A wire with three sharp bends

A hard-walled strip of width 1 has mitred corners. Its centre line comes from infinity, turns 60° left at A, runs 4.5, turns 150° right at B, runs 2.5, turns 60° left at C, and goes on for ever. Bound the eigenvalues λₙ of −∇² below the continuum's edge π².

Bounds are rounded outwards (lower ones down, upper ones up), and the sector's radius is rounded down. Gaps and binding energies come from the printed numbers.

A 30° sector of radius 3.863 fits into the outer corner at B, out to the inner corner. The first zero of J₆ is below 9.937, so λ₁ ≤ (9.937/3.863)² ≤ 6.618, which is already below the edge.

Let the two leads start 1/4 beyond the first and last inner corners. Cut each lead off. A hard wall at the cut raises the levels. A Robin wall with the coefficient κ = √(t − ε), where t is that lead's threshold, can only lower any level that lies below the energy ε. With ε at the edge, finite elements (Lehmann–Goerisch from below, Ritz from above) bracket the count:

lead kept, in widths | Robin levels ≥ | hard levels ≤ | count | time
0 | 5.808, 9.515, 9.708, 10.74 | 5.829, 10.22 | 1 to 3 | 0.4 s
1/2 | 5.817, 9.606, 9.753, 10.60 | 5.821, 10.06 | 1 to 3 | 0.5 s
3/2 | 5.818, 9.678, 9.791, 10.41 | 5.820, 9.853, 10.05 | 2 to 3 | 0.5 s

Putting ε at each level gives the lower bounds below, and trial tails that decay at the rate κ give the upper ones. Binding is the edge minus the upper bound.

n | κ | lower | upper | binding/edge | gap/binding
1 | 2.012 | 5.81906 | 5.81912 | 41.0% | 0.0015%
2 | 0.3656 | 9.73577 | 9.73583 | 1.36% | 0.045%
3 | 0.1785 | 9.83755 | 9.83767 | 0.32% | 0.38%

So exactly three levels lie below the edge, and the hard walls miss one. By the same method, a lone bend has its lowest level in [9.7195, 9.7199] at 60° and [5.8233, 5.8309] at 150°. So by the upper bounds λ₁ binds 1.00 times as strongly as the sharpest bend alone. The table gives the trial probabilities (uncertified).

n | AB | BC | both ends
1 | 49.7% | 49.9% | 0.4%
2 | 41.6% | 3.1% | 55.3%
3 | 6.3% | 17.5% | 76.2%